Borromean windows of AAABB and its parts, in Gaussian wells

Particles move in the three-dimensional continuum at zero total momentum, with H = Σkᵢpᵢ² + gΣxᵢⱼ v(rᵢⱼ), p = −i∇ and v(r) = −exp(−r²). Here k = ħ²/2m is 1 for A and 1 for B, and x is 0.5 for AA, 1 for AB and 1 for BB. Like particles are bosons. For AAA, AAB, ABB, AAAB, AABB and AAABB, numbered as written, bound the critical g above which H has negative spectrum. Which can be bound while none of their parts is?

Bounds are rounded outwards (lower ones down, upper ones up), which can only narrow a proved window. The table's ratios come from the printed bounds, and are also rounded outwards.

Counting nodes at zero energy shows that p² + gv first binds at g₀ ∈ [2.684, 2.6841]. So a pair binds at g₀(kᵢ + kⱼ)/x, which is in [10.736, 10.737] for AA, [5.368, 5.369] for AB and [5.368, 5.369] for BB.
If the kinetic energy T is at least Σaᵢⱼpᵢⱼ², with each pᵢⱼ conjugate to rᵢⱼ, then H ≥ 0 for g ≤ g₀ min(a/x). The naive shares (kᵢ + kⱼ)/(number of bodies − 1) drop each pair's overall motion, and Hall and Post's (kᵢ + kⱼ)(mᵢ + mⱼ)/Σm do not. Better still, take a simplex with squared edges Dᵢⱼ, put (Dⱼₗ − Dᵢₗ)/2Dᵢⱼ of each spectator's pₗ into pᵢⱼ, match T whenever pᵢ = −pⱼ and the rest vanish, and tune D until a is nearly proportional to x. Shares and their equations are exact rationals, used unrounded, and decimals of a/x are rounded down. In the other direction, a trial state has negative energy above g = ⟨T⟩/⟨−Σxv⟩.

AAA. For AA, the naive a/x = 2 gives 5.368, and Hall and Post's 8/3 gives 7.157. A Gaussian with ⟨r²⟩ ≈ 3.00 has ⟨T⟩ ≤ 3.001 and ⟨Σxv⟩ ≤ −0.2886, so its energy is negative from g = 10.399.

AAB. For AA and AB, the naive a/x = (2, 1) gives 2.684, and Hall and Post's (8/3, 4/3) gives 3.578. Edges D₁₂ = 26 and D₁₃ = 21 give p₁₂ = (p₁ − p₂)/2 and p₁₃ = (p₁ − p₃)/2 − (5/42)p₂. Matching needs
a₁₂ + (338/441) a₁₃ = 2
(1/4) a₁₂ + (505/441) a₁₃ = 2
so T = (668/841) p₁₂² + (1323/841) (p₁₃² + p₂₃²). Now a/x ≥ (1.588, 1.573), and nothing binds up to 4.221. A Gaussian with ⟨r²⟩ ≈ (3.56, 2.90) has ⟨T⟩ ≤ 2.943 and ⟨Σxv⟩ ≤ −0.4786, so its energy is negative from g = 6.150.

ABB. For AB and BB, the naive a/x = (1, 1) gives 2.684, and Hall and Post's (4/3, 4/3) gives 3.578. Edges D₁₂ = 1 and D₂₃ = 1 give p₁₂ = (p₁ − p₂)/2 and p₂₃ = (p₂ − p₃)/2. Matching needs
(5/4) a₁₂ + (1/4) a₂₃ = 2
(1/2) a₁₂ + a₂₃ = 2
so T = (4/3) (p₁₂² + p₁₃²) + (4/3) p₂₃². Now a/x ≥ (4/3, 4/3), and nothing binds up to 3.578. A Gaussian with ⟨r²⟩ ≈ (3.00, 3.00) has ⟨T⟩ ≤ 3.000 and ⟨Σxv⟩ ≤ −0.5773, so its energy is negative from g = 5.197.

AAAB. For AA and AB, the naive a/x = (4/3, 2/3) gives 1.789, and Hall and Post's (2, 1) gives 2.684. Edges D₁₂ = 5 and D₁₄ = 4 give p₁₂ = (p₁ − p₂)/2 and p₁₄ = (p₁ − p₄)/2 − (1/8)(p₂ + p₃). Matching needs
(3/2) a₁₂ + (25/32) a₁₄ = 2
(1/2) a₁₂ + (41/32) a₁₄ = 2
so T = (32/49) (p₁₂² + p₁₃² + p₂₃²) + (64/49) (p₁₄² + p₂₄² + p₃₄²). Now a/x ≥ (64/49, 64/49), and nothing binds up to 3.505. A Gaussian with ⟨r²⟩ ≈ (3.49, 2.83) has ⟨T⟩ ≤ 4.381 and ⟨Σxv⟩ ≤ −0.8592, so its energy is negative from g = 5.099.

AABB. For AA, AB and BB, the naive a/x = (4/3, 2/3, 2/3) gives 1.789, and Hall and Post's (2, 1, 1) gives 2.684. Edges D₁₂ = 44, D₁₃ = 38 and D₃₄ = 35 give p₁₂ = (p₁ − p₂)/2, p₁₃ = (p₁ − p₃)/2 − (3/38)p₂ − (3/76)p₄ and p₃₄ = (p₃ − p₄)/2. Matching needs
a₁₂ + 1.3407 a₁₃ ≈ 2
(1/4) a₁₂ + 1.4699 a₁₃ + (1/4) a₃₄ ≈ 2
0.8483 a₁₃ + a₃₄ ≈ 2
so T ≈ 0.5468 p₁₂² + 1.084 (p₁₃² + p₁₄² + p₂₃² + p₂₄²) + 1.081 p₃₄². Now a/x ≥ (1.093, 1.083, 1.080), and nothing binds up to 2.898. A Gaussian with ⟨r²⟩ ≈ (3.46, 3.01, 2.80) has ⟨T⟩ ≤ 4.464 and ⟨Σxv⟩ ≤ −1.056, so its energy is negative from g = 4.228.

AAABB. For AA, AB and BB, the naive a/x = (1, 1/2, 1/2) gives 1.342, and Hall and Post's (8/5, 4/5, 4/5) gives 2.147. Edges D₁₂ = 64, D₁₄ = 54 and D₄₅ = 47 give p₁₂ = (p₁ − p₂)/2, p₁₄ = (p₁ − p₄)/2 − (5/54)(p₂ + p₃) − (7/108)p₅ and p₄₅ = (p₄ − p₅)/2. Matching needs
(3/2) a₁₂ + 1.4047 a₁₄ ≈ 2
(1/2) a₁₂ + 1.6525 a₁₄ + (1/4) a₄₅ ≈ 2
1.1363 a₁₄ + a₄₅ ≈ 2
so T ≈ 0.4665 (p₁₂² + p₁₃² + p₂₃²) + 0.9257 (p₁₄² + p₁₅² + p₂₄² + p₂₅² + p₃₄² + p₃₅²) + 0.9481 p₄₅². Now a/x ≥ (0.9329, 0.9256, 0.9481), and nothing binds up to 2.484. A Gaussian with ⟨r²⟩ ≈ (3.48, 2.98, 2.66) has ⟨T⟩ ≤ 5.907 and ⟨Σxv⟩ ≤ −1.628, so its energy is negative from g = 3.629.

Sums of correlated Gaussians (their number and time in brackets) give upper bounds. The last column is the critical g relative to the g at which one of the cluster's pairs first binds, so it is at most 1.
cluster | critical g ≥ | ≤, small basis | ≤, large basis | ratio
AAA | 7.157 | 8.531 (8, 0.2 s) | 8.523 (32, 2.3 s) | [0.666, 0.794]
AAB | 4.221 | 4.964 (8, 0.1 s) | 4.937 (32, 1.1 s) | [0.786, 0.920]
ABB | 3.578 | 4.282 (8, 0.2 s) | 4.262 (32, 1.0 s) | [0.666, 0.794]
AAAB | 3.505 | 4.386 (6, 0.2 s) | 4.359 (28, 4.0 s) | [0.652, 0.813]
AABB | 2.898 | 3.666 (10, 0.4 s) | 3.654 (48, 7.9 s) | [0.539, 0.681]
AAABB | 2.484 | 3.240 (6, 0.6 s) | 3.222 (28, 17 s) | [0.462, 0.601]
AAA is bound with no bound part for 8.523 < g ≤ 10.736. AAB is bound with no bound part for 4.937 < g ≤ 5.368. ABB is bound with no bound part for 4.262 < g ≤ 5.368. AAAB has negative spectrum before any pair does, but AAB is only excluded up to 4.221, so which of them binds first is undecided. AABB has negative spectrum before any pair does, but ABB is only excluded up to 3.578, so which of them binds first is undecided. AAABB has negative spectrum before any pair does, but AABB is only excluded up to 2.898, so which of them binds first is undecided.